The 4fσ level of NaF¹⁹⁺ at R = 3 bohr

An electron in ℝ³ has H = −½Δ − 11/r_A − 9/r_B in atomic units, with A and B fixed 3 apart. In ξ = (r_A+r_B)/3 and η = (r_B−r_A)/3, 4fσ has axial angular momentum m = 0, no node in ξ and 3 nodes in η. We enclose the 4fσ eigenvalue E.

Bounds are rounded outwards (lower ones down, upper ones up). Gaps and percentages come from the printed numbers, unless stated otherwise.

At R = 0 the level is the 4f state of charge 20, at −25/2. 1sσ, 2pσ, 3dσ and 4fσ never cross, so at large R they end at −121/2 (n = 1 on A), −81/2 (n = 1 on B), −121/8 (n = 2 on A) and −81/8 (n = 2 on B), 4fσ with parabolic numbers n₁ = 0, n₂ = 1. The multipole series −81/8 − 11/R − 11/(3R²) − 22/(27R³) estimates −14.229, without proof.

With E = −(2/9)p², 2r_Ar_B(H−E) splits into
X = −∂(ξ²−1)∂ + p²(ξ²−1) − 60ξ on ξ > 1 and Y = −∂(1−η²)∂ + p²(1−η²) − 6η on |η| < 1.
Let α be X's lowest eigenvalue, and β Y's fourth. Both grow with p, and they cancel at the p of 4fσ. So any p and λ with α ≥ λ ≥ −β prove E ≥ −(2/9)p², and the reverse inequalities prove the reverse.

For a lower bound take p = 8.05 and λ = −47, and put ν = 60/2p = 600/161 and x = 16.1(ξ−1). Expand in Laguerre functions, f = e^(−x/2) Σ cₖLₖ(x). X is the diagonal 32.2(k+1/2) − ν(ν−1) − 60, plus D†D with D = x d/dx + x/2 − 439/161. D†D is a sum of squares that link neighbouring k. Dropping the squares that reach k ≥ 2 can only lower X + 47. It leaves a diagonal tail ≥ 57.3 and this form, exact in the proof and rounded here:
−7.062c₀² + 25.14c₁² + (2.727c₀ + c₁)².
Gaussian elimination, here and below on the exact form, gives the pivots 0.373 (c₀), 6.22 (c₁). Each negative one counts an eigenvalue under λ, and with no negative pivot, α ≥ −47.

On series Σ (2l+1)uₗPₗ(η) of Legendre polynomials, Y − 47 has the form Σ [(2l+1)(l²+l−53)uₗ² + 6(l+1)(uₗ−uₗ₊₁)² + 64.8025(l+1)(l+2)(uₗ−uₗ₊₂)²/(2l+3)]. Dropping the squares that reach l ≥ 11 leaves a tail ≥ 79 and this symmetric 11×11 band matrix:
l | diagonal | to l+1 | to l+2 | pivot
0 | −3.798 | −6 | −43.20 | −3.80
1 | −57.24 | −12 | −77.76 | −47.8
2 | −50.71 | −18 | −111.1 | 507
3 | −23.23 | −24 | −144.0 | 79.7
4 | 44.82 | −30 | −176.7 | −8.45
5 | 166.4 | −36 | −209.4 | 1520
6 | 353.7 | −42 | −241.9 | 240
7 | 618.8 | −48 | −274.5 | 241
8 | 973.9 | −54 | −307.0 | 484
9 | 1091 | −60 | – | 676
10 | 1564 | – | – | 1360
With 3 negative pivots, β ≥ 47 and E ≥ −(2/9)(8.05)² ≥ −14.41.

For an upper bound keep every square, but set the coefficients with k ≥ 2 or l ≥ 11 to zero, which can only raise α and β. At p = 8, λ = −47 and ν = 15/4, X + 47 gives
−7.313c₀² + 24.69c₁² + (2.75c₀ + c₁)² + (1.75c₁)²,
which is about −0.54 at (c₀, c₁) = (9, −1), so α < −47. Y − 47 gives Σ [(2l+1)(l²+l−53)uₗ² + 6(l+1)(uₗ−uₗ₊₁)² + 64(l+1)(l+2)(uₗ−uₗ₊₂)²/(2l+3)]:
l | diagonal | to l+1 | to l+2 | pivot
0 | −4.333 | −6 | −42.67 | −4.33
1 | −58.2 | −12 | −76.8 | −49.9
2 | −52.62 | −18 | −109.7 | 412
3 | −25.98 | −24 | −142.2 | 72.4
4 | 41.26 | −30 | −174.5 | −19.9
5 | 162.0 | −36 | −206.8 | 661
6 | 348.5 | −42 | −238.9 | 193
7 | 612.8 | −48 | −271.1 | 119
8 | 967.1 | −54 | −303.2 | −125
9 | 1423 | −60 | – | 4164
10 | 1993 | – | – | 2090
With 4 negative pivots, β < 47 and E < −14.22.

Keeping N Laguerre and L Legendre terms, and tuning p, gives these bounds on E. The spreads are the distances between the two bounds on α, and on β, at the true p.
N | L | α spread | β spread | lower | upper | gap/(−E) | time
0 | 0 | – | – | −163 | none | – | 6 ms
2 | 5 | 0.03 | 22 | −35.9 | −12.0 | 167% | 8 ms
2 | 7 | 0.03 | 7 | −17.5 | −13.8 | 26% | 8 ms
2 | 9 | 0.03 | 0.8 | −14.59 | −14.23 | 2.5% | 8 ms
2 | 11 | 0.03 | 0.02 | −14.290 | −14.267 | 0.16% | 8 ms
3 | 13 | 2×10⁻⁵ | 0.0003 | −14.26963 | −14.26947 | 0.0011% | 10 ms
3 | 15 | 2×10⁻⁵ | 3×10⁻⁶ | −14.2694959 | −14.2694883 | 5.3×10⁻⁵% | 10 ms
4 | 17 | 1×10⁻⁹ | 1×10⁻⁸ | −14.2694889732 | −14.2694889680 | 3.6×10⁻⁸% | 10 ms
The first row, with no squares, solves 2p + 30/p − 900/p² = 54. With long cuts but one whole group of squares omitted, the bound is −128 without p²(1−η²) (797% too low), −19.0 without 6(1−η) (33% too low) and −16.8 without D†D (18% too low). The estimate −14.229 was 0.28% too high.

Uncertified, the eigenfunctions of X and Y for 4fσ have ⟨ξ⟩ = 1.076, ⟨ξ²⟩ = 1.162, ⟨η⟩ = −0.754 and ⟨η²⟩ = 0.601. So ⟨1/r_A⟩ = (2/3)(1.076 − 0.754)/(1.162 − 0.601) = 0.383, ⟨1/r_B⟩ = (2/3)(1.076 + 0.754)/(1.162 − 0.601) = 2.17. Their unrounded values give ⟨−½Δ⟩ = 9.49 and, by the virial theorem, dE/dR = 1.6.

Changing the number of ξ nodes from 0, cuts that reach a gap of 0.01% before rounding give:
level | ξ, η nodes | p | N | L | E
4fσ | 0, 3 | 8.0 | 3 | 12 | [−14.271, −14.269]
5fσ | 1, 3 | 6.1 | 4 | 10 | [−8.1913, −8.1908]
6fσ | 2, 3 | 5.0 | 5 | 10 | [−5.5838, −5.5832]
7fσ | 3, 3 | 4.3 | 7 | 9 | [−4.0732, −4.0727]
8fσ | 4, 3 | 3.7 | 8 | 9 | [−3.1028, −3.1026]
Written as −400/(2(n−δ)²), their midpoints have the quantum defects δ ≈ 0.256, 0.059, 0.015, −0.007 and −0.029.